⁸⁵Br in the f5/2–p3/2–p1/2–g9/2 shell model with a surface delta force, spin 5/2

⁸⁵Br is modelled as seven protons outside an inert ⁷⁸Ni core, in the finite basis of the orbits 0f5/2, 1p3/2, 1p1/2 and 0g9/2 at ε = 0, 1.1, 2.5 and 4 MeV. They interact only through the surface delta force −4πA δ(Ω₁₂), with all radial integrals set to 1 and A = 0.3 MeV. Bound E, the lowest of the 1,266 levels with spin I = 5/2 and either parity.

Bounds are rounded outwards (lower ones down, upper ones up). Gaps come from the printed numbers, and each set of other percentages is rounded to sum to 100%, counting any unlisted rest.

Some diagonal elements of the interaction V, in MeV:
f5/2–f5/2, J = 0, 2, 4: −0.90, −0.21, −0.09
f5/2–p3/2, J = 1…4: 0, −0.10, 0, −0.34
f5/2–p1/2, J = 2, 3: −0.36, 0
p3/2–p3/2, J = 0, 2: −0.60, −0.12
p3/2–p1/2, J = 1, 2: 0, −0.24
p1/2–p1/2, J = 0: −0.30
Between J = 0 pairs in f5/2, p3/2, p1/2, g9/2, V ≈ [−0.90, −0.73, −0.52, −1.16; −0.73, −0.60, −0.42, −0.95; −0.52, −0.42, −0.30, −0.67; −1.16, −0.95, −0.67, −1.50].

Average over all determinants of (f5/2)⁶ (p3/2)¹. Pair counts times means of the unrounded V are 15·(−0.180) for f5/2–f5/2 and 6·(−0.150) for f5/2–p3/2. With Σε = 1.1, this centroid, taken without regard to spin, is −2.50.

H is the sum over 21 pairs of V + (ε₁ + ε₂)/6, whose lowest eigenvalues are at least −2.654 (J = 0⁺), −0.919 (J = 2⁺), −0.350 (J = 4⁺) and 0.049 (J = 4⁺). So E ≥ 21·(−2.654) ≥ −55.74. By Sasaki's bound one pair state holds at most (7 − 1)/2 = 3 pairs, so filling the multiplets gives E ≥ 3·(−2.654) + 15·(−0.919) + 3·(−0.350) ≥ −22.80.

Minimizing ⟨H⟩ over two-body density matrices that obey necessary conditions gives a lower bound. Coupled to good angular momentum, the matrix has 65 entries, with ⟨I²⟩ = 35/4 (which fixes the spin only on average). D, Q and G require ⟨O†O⟩ ≥ 0 for O = aa, a†a† and a†a, and T1 and T2 require ⟨O†O + OO†⟩ ≥ 0 for a†a†a† and a†a†a, in blocks labelled by the rank and parity of O. Where a row's optimum clearly violates a block not yet imposed, one is named.
conditions | blocks, largest size | E ≥ | gap | violated eigenvalue | time
D | 13, 6 | −32.73 | 913% | G(1⁺): −1.8 | 30 ms
DQ | 26, 6 | −32.72 | 913% | G(1⁺): −1.9 | 50 ms
DG | 29, 9 | −4.03 | 44% | Q(0⁺): −0.30 | 70 ms
DQG | 42, 9 | −3.91 | 40% | T1(1/2⁻): −0.053 | 90 ms
+T1 | 63, 16 | −3.87 | 39% | T2(1/2⁻): −0.028 | 0.2 s
+T2 | 88, 50 | −3.68 | 33% | – | 1 s
From above, diagonalization in the better parity sector (5,981 states, 0.4 s) gives −2.59. So −3.68 ≤ E ≤ −2.59 MeV, with the lower bound from the +T2 row, whose own certificate isn't printed. Gaps to that upper bound are shares of 3.30 MeV, the depth of V's lowest eigenvalue.

In the trial state, the DQG certificate's squares make up its gap of 1.32 MeV (G 88%, D 9%, Q 3%). Of its 16 G blocks, these matter most. Listed, from unrounded values, are the lowest eigenvalue at the DQ optimum, the MeV lost if the block is dropped, its squares' value in the trial state, and the main transitions in its leading square.
block | eigenvalue | loss | value | transitions
(1⁺) | −1.87 | 2.0 | 0.34 | 50% g9/2→g9/2, 21% f5/2→f5/2, 11% p3/2→f5/2
(3⁺) | −1.87 | 0.41 | 0.50 | 89% g9/2→g9/2, 5% f5/2→f5/2, 4% p3/2→f5/2
(2⁻) | −1.23 | 0.21 | 0.05 | 98% g9/2→f5/2
(3⁻) | −0.84 | 0.10 | 0.05 | 52% g9/2→p3/2, 43% g9/2→f5/2, 5% p3/2→g9/2
(2⁺) | −1.76 | 0.093 | 0.17 | 55% p1/2→f5/2, 24% p1/2→p3/2, 11% p3/2→f5/2
(4⁻) | −0.66 | 0.035 | 0.03 | 30% g9/2→p3/2, 28% g9/2→p1/2, 26% g9/2→f5/2
(5⁻) | −0.66 | 0.032 | 0.02 | 49% g9/2→f5/2, 30% g9/2→p1/2, 14% p1/2→g9/2

The orbits' occupations (uncertified), and the number of pairs in the fullest J = 0 state:
optimum | f5/2 | p3/2 | p1/2 | g9/2 | pairs
DQ | 3.00 | 1.50 | 0.66 | 1.84 | 13.89
DQG | 5.17 | 1.41 | 0.12 | 0.30 | 1.54
+T1 | 5.09 | 1.46 | 0.13 | 0.32 | 1.60
+T2 | 5.13 | 1.43 | 0.12 | 0.31 | 1.56
diagonalization | 4.71 | 2.00 | 0.11 | 0.18 | 1.17

The lowest level of each of these spins, with the same H, has these two lower bounds and upper bound:
I | DQG | +T2 | E ≤
1/2 | −4.16 | −3.99 | −2.21
3/2 | −4.07 | −3.88 | −3.21
5/2 | −3.91 | −3.68 | −2.59
7/2 | −3.68 | −3.38 | −1.78
9/2 | −3.38 | −3.00 | −1.73
11/2 | −3.01 | −2.52 | −0.71
13/2 | −2.56 | −1.94 | 0.97
These figures can't order I = 1/2, 5/2 or 7/2 against I = 3/2. Above the I = 3/2 level, I = 9/2 lies at 0.21 to 2.15, I = 11/2 lies at 0.69 to 3.17 and I = 13/2 lies at 1.27 to 4.85 MeV.